Bounds on the spin states of a linear trimer of e_g ions with nine electrons

The cluster has six orbitals and nine electrons, with model parameters in eV:
- ions A, B and C: orbitals z² and x²−y² at ε = 0, with x²−y² raised by 0.5; U = 2.5, J = 0.5
Each atom has Σ εᵢnᵢ + U Σ nᵢ↑nᵢ↓, plus Kanamori's (U − 5J/2)nᵢnⱼ − 2J Sᵢ·Sⱼ + J(c†ᵢ↑c†ᵢ↓cⱼ↓cⱼ↑ + h.c.) for each pair of its orbitals. The hopping −t Σσ (c†ᵢσ cⱼσ + h.c.) has t = 0.2 for A(z²)–B(z²) and B(z²)–C(z²); t = 0.1 for A(x²−y²)–B(x²−y²) and B(x²−y²)–C(x²−y²).

E(S) is this finite model's lowest energy with total spin S, measured from 16.5 eV, the rounded minimum without hopping. Which spin is lowest, and how much of the Hilbert space does a proof need?

Bounds are rounded outwards (lower ones down, upper ones up, after a tiny safety margin that can shift even round values). Unless stated otherwise, differences and percentages come from the printed numbers.

Write n(s) for an atom with n electrons and spin s. The atomic multiplets used below are
- A, B and C: 1(1/2) at 0.5; 2(1) at 1.5; 2(0) at 2.293, 2.5 and 3.707; 3(1/2) at 5.5 and 6; 4(0) at 11

Sort the states of spin S into classes by the multiplet on each atom, merging classes that differ by a symmetry of the bond pattern. If a state's parts have lengths xₖ, then ⟨H⟩ ≥ Σ fₖxₖ² − 2Σ τₖₗxₖxₗ, where fₖ is class k's atomic energy and τₖₗ, for l < k, is the norm of the hopping between two classes. So this comparison matrix's lowest eigenvalue bounds E(S) from below. H also conserves the parity of the electron count in each of {A(z²), B(z²), C(z²)} and {A(x²−y²), B(x²−y²), C(x²−y²)}, so each parity sector can have its own matrix, and E(S) is at least the least of their bounds. Numerically a lowest state lies in (even, odd) for S = 1/2 and 3/2. There the matrix has 17 classes for S = 1/2 and six classes for S = 3/2.

class | A B C | f | τ to earlier rows, S = 1/2 | τ to earlier rows, S = 3/2 | x² at the bound, S = 1/2 | true weight
1 | 3(1/2) 3(1/2) 3(1/2) | 0 | – | – | 0.988 | 0.989
2 | 3(1/2) 3(1/2) 3(1/2) | 6 + 5.5 + 6 − 16.5 = 1 | – | – | <10⁻⁵ | <10⁻⁵
3 | 3(1/2) 3(1/2) 3(1/2) | 6 + 6 + 5.5 − 16.5 = 1 | – | – | 0.0007 | 0.00004
4 | 3(1/2) 4(0) 2(1) | 2 | 0.122 to 2, 0.200 to 3 | 0.141 to 2, 0.200 to 3 | 0.00001 | <10⁻⁵
5 | 4(0) 2(1) 3(1/2) | 2 | 0.245 to 2, 0.100 to 3 | 0.283 to 2, 0.100 to 3 | <10⁻⁵ | <10⁻⁵
6 | 4(0) 3(1/2) 2(1) | 2 | 0.200 to 4, 0.0500 to 5 | 0.200 to 4, 0.100 to 5 | 0.00004 | <10⁻⁵
7 | 3(1/2) 4(0) 2(0) | 2.293 | 0.160 to 1, 0.108 to 3 | no such state | 0.005 | 0.005
8 | 4(0) 2(0) 3(1/2) | 2.293 | 0.160 to 1, 0.108 to 3, 0.0937 to 6 | no such state | 0.005 | 0.005
9 | 4(0) 3(1/2) 2(0) | 2.293 | 0.0937 to 5, 0.100 to 7, 0.0854 to 8 | no such state | 0.00004 | 0.00003
10 | 3(1/2) 4(0) 2(0) | 3 | 0.122 to 2, 0.200 to 3 | no such state | <10⁻⁵ | <10⁻⁵
11 | 4(0) 2(0) 3(1/2) | 3 | 0.245 to 2, 0.100 to 3, 0.0866 to 6, 0.0541 to 9 | no such state | <10⁻⁵ | <10⁻⁵
12 | 4(0) 3(1/2) 2(0) | 3 | 0.0866 to 5, 0.0541 to 8, 0.200 to 10, 0.0500 to 11 | no such state | <10⁻⁵ | <10⁻⁵
13 | 3(1/2) 4(0) 2(0) | 3.707 | 0.0663 to 1, 0.261 to 3 | no such state | 0.0004 | 0.0003
14 | 4(0) 2(0) 3(1/2) | 3.707 | 0.0663 to 1, 0.261 to 3, 0.226 to 6, 0.0354 to 9, 0.131 to 12 | no such state | 0.0004 | 0.0003
15 | 4(0) 3(1/2) 2(0) | 3.707 | 0.226 to 5, 0.0354 to 8, 0.131 to 11, 0.100 to 13, 0.0146 to 14 | no such state | <10⁻⁵ | <10⁻⁵
16 | 4(0) 1(1/2) 4(0) | 6 | 0.346 to 5, 0.0541 to 8, 0.200 to 11, 0.131 to 14 | no such state | <10⁻⁵ | <10⁻⁵
17 | 4(0) 4(0) 1(1/2) | 6 | 0.245 to 6, 0.0383 to 9, 0.141 to 12, 0.0924 to 15 | no such state | <10⁻⁵ | <10⁻⁵

With their entries unrounded, the matrices' lowest eigenvalues are at least −0.0253 and −0.0001. Next, keep all states below a cut in f. Alone they give an upper bound. Keeping their coupling to the rest, whose own block is replaced by floors from its comparison matrix, gives a lower bound. For S = 1/2 the cuts keep 8, 46 and 67 of 70 states. The last row is a verified diagonalization, and the others took 0.2 s in all.

method | E(1/2) | E(3/2)
classes by charge alone | ≥ −0.160 | ≥ −0.115
classes by multiplet | ≥ −0.026 | ≥ −0.001
classes by multiplet and parity | ≥ −0.026 | ≥ −0.001
cut at 1 eV | [−0.026, 0.001] | [−0.001, 0.001]
cut at 3 eV | [−0.025, −0.022] | [−0.001, 0.001]
cut at 6 eV | [−0.025, −0.024] | [−0.001, 0.001]
all states | [−0.0246, −0.0245] | [−0.0001, 0.0001]

For S = 1/2 the multiplet bound in the sector shown misses the last row's upper end by 0.0008 eV, or 3.3% of |E(1/2)|, which measures the gain from hopping. Making the true state's couplings between classes all negative accounts for 96% of the unrounded slack; that part is interference around loops of classes. The ground state is a doublet, and the quartet is 24.4 to 24.7 meV higher. Given its upper bound, the rows down to classes by multiplet already exclude the other spin shown.

With every hopping scaled, the bound by multiplet and parity and a numerical eigenvector give these brackets.

factor | E(1/2) | E(3/2) | width/|E(1/2)|
0.25 | [−0.00155, −0.00154] | [−0.00001, 0.00001] | –
0.5 | [−0.00621, −0.00616] | [−0.00001, 0.00001] | 0.81%
1.5 | [−0.0589, −0.0549] | [−0.00001, 0.00001] | 7.3%
2 | [−0.113, −0.096] | [−0.00001, 0.00001] | 18%